Power iteration with two-sided bounds for hard-core bosons on a graph of five sites and six bonds

The bonds ⟨ij⟩ are 1–2, 1–3, 2–3, 2–4, 3–4, 4–5. N bosons, at most one to a site, have H = Σ [V nᵢnⱼ − t(bᵢ†bⱼ + bⱼ†bᵢ)]. Enclose the lowest eigenvalue E₀ for
  (a) N = 2; t = 1; V = 2
  (b) N = 2; t = 1; V = 1
  (c) N = 2; t = 1; V = −4

Bounds are rounded outwards (lower ones down, upper ones up). Percentages come from the rounded numbers as printed.

(a) No off-diagonal element is positive, so by Perron–Frobenius some ground state is nonnegative and has every symmetry. Up to the site permutation (2 3), the amplitudes (with their weights) are ψ₁ on 11000 (2), ψ₂ on 10010 (1), ψ₃ on 10001 (1), ψ₄ on 01100 (1), ψ₅ on 01010 (2), ψ₆ on 01001 (2), ψ₇ on 00011 (1). The weight w counts the configurations that share an amplitude. H is symmetric for the squared norm Σ wψ², and ⟨H⟩ = Σ wψ(Hψ)/Σ wψ². On the amplitudes, H acts as
  (Hψ)₁ = ψ₁ − ψ₂ − ψ₄
  (Hψ)₂ = −2ψ₁ − ψ₃ − 2ψ₅
  (Hψ)₃ = −ψ₂ − 2ψ₆
  (Hψ)₄ = −2ψ₁ + 2ψ₄ − 2ψ₅
  (Hψ)₅ = −ψ₂ − ψ₄ + ψ₅ − ψ₆
  (Hψ)₆ = −ψ₃ − ψ₅ − ψ₆ − ψ₇
  (Hψ)₇ = −2ψ₆ + 2ψ₇

For any positive ψ, E₀ lies between the least and the greatest ratio Hψ/ψ (Collatz–Wielandt), taken entry by entry. A well-chosen constant minus H amplifies the ground state. Apply 2 − H repeatedly, removing common factors. Each row gives valid bounds, rounded outwards, with the first entry that sets each, and the best are kept:
ψ | Hψ | least ratio | greatest ratio
(1, 1, 1, 1, 1, 1, 1) | (−1, −5, −3, −2, −2, −4, 0) | −5.0000 (ψ₂) | 0.0000 (ψ₇)
(3, 7, 5, 4, 4, 6, 2) | (−8, −19, −19, −6, −13, −17, −8) | −4.0000 (ψ₇) | −1.5000 (ψ₄)
(14, 33, 29, 14, 21, 29, 12) | (−33, −99, −91, −42, −55, −91, −34) | −3.1380 (ψ₃) | −2.3571 (ψ₁)
(61, 165, 149, 70, 97, 149, 58) | (−174, −465, −463, −176, −287, −453, −182) | −3.1380 (ψ₇) | −2.5142 (ψ₄)
(296, 795, 761, 316, 481, 751, 298) | (−815, −2315, −2297, −922, −1381, −2291, −906) | −3.0506 (ψ₆) | −2.7533 (ψ₁)
The last ψ has ⟨H⟩ = −9401866/3165762 ≤ −2.9698.

Hence −3.0506 ≤ E₀ ≤ −2.9698, a gap of 2.7% of the trial energy's depth below the best unsymmetrized configuration (at 0). Numerically (uncertified) E₀ ≈ −2.9746, so the lower bound has 94% of the slack.

(b) Now
  (Hψ)₁ = −ψ₂ − ψ₄
  (Hψ)₂ = −2ψ₁ − ψ₃ − 2ψ₅
  (Hψ)₃ = −ψ₂ − 2ψ₆
  (Hψ)₄ = −2ψ₁ + ψ₄ − 2ψ₅
  (Hψ)₅ = −ψ₂ − ψ₄ − ψ₆
  (Hψ)₆ = −ψ₃ − ψ₅ − ψ₆ − ψ₇
  (Hψ)₇ = −2ψ₆ + ψ₇

Apply 2 − H repeatedly:
ψ | Hψ | least ratio | greatest ratio
(1, 1, 1, 1, 1, 1, 1) | (−2, −5, −3, −3, −3, −4, −1) | −5.0000 (ψ₂) | −1.0000 (ψ₇)
(4, 7, 5, 5, 5, 6, 3) | (−12, −23, −19, −13, −18, −19, −9) | −3.8000 (ψ₃) | −2.6000 (ψ₄)
(20, 37, 29, 23, 28, 31, 15) | (−60, −125, −99, −73, −91, −103, −47) | −3.4138 (ψ₃) | −3.0000 (ψ₁)
(100, 199, 157, 119, 147, 165, 77) | (−318, −651, −529, −375, −483, −546, −253) | −3.3695 (ψ₃) | −3.1512 (ψ₄)
The last ψ has ⟨H⟩ = (−63600 − 129549 − 83053 − 44625 − 142002 − 180180 − 19481)/(20000 + 39601 + 24649 + 14161 + 43218 + 54450 + 5929) ≤ −3.2795.

Hence −3.3695 ≤ E₀ ≤ −3.2795, a gap of 2.7% of the trial energy's depth below the best unsymmetrized configuration (at 0). Numerically E₀ ≈ −3.2814, so the lower bound has 98% of the slack.

(c) Now
  (Hψ)₁ = −5ψ₁ − ψ₂ − ψ₄
  (Hψ)₂ = −2ψ₁ − ψ₃ − 2ψ₅
  (Hψ)₃ = −ψ₂ − 2ψ₆
  (Hψ)₄ = −2ψ₁ − 4ψ₄ − 2ψ₅
  (Hψ)₅ = −ψ₂ − ψ₄ − 5ψ₅ − ψ₆
  (Hψ)₆ = −ψ₃ − ψ₅ − ψ₆ − ψ₇
  (Hψ)₇ = −2ψ₆ − 4ψ₇

Apply −1 − H repeatedly:
ψ | Hψ | least ratio | greatest ratio
(1, 1, 1, 1, 1, 1, 1) | (−7, −5, −3, −8, −8, −4, −6) | −8.0000 (ψ₄) | −3.0000 (ψ₃)
(6, 4, 2, 7, 7, 3, 5) | (−41, −28, −10, −54, −49, −17, −26) | −7.7143 (ψ₄) | −5.0000 (ψ₃)
(35, 24, 8, 47, 42, 14, 21) | (−246, −162, −52, −342, −295, −85, −112) | −7.2766 (ψ₄) | −5.3333 (ψ₇)
(211, 138, 44, 295, 253, 71, 91) | (−1488, −972, −280, −2108, −1769, −459, −506) | −7.1458 (ψ₄) | −5.5604 (ψ₇)
The last ψ has ⟨H⟩ = −2402590/343428 ≤ −6.9959.

Hence −7.1458 ≤ E₀ ≤ −6.9959, a gap of 5.0% of the trial energy's depth below the best unsymmetrized configuration (at −4). Numerically E₀ ≈ −7.0250, so the lower bound has 81% of the slack.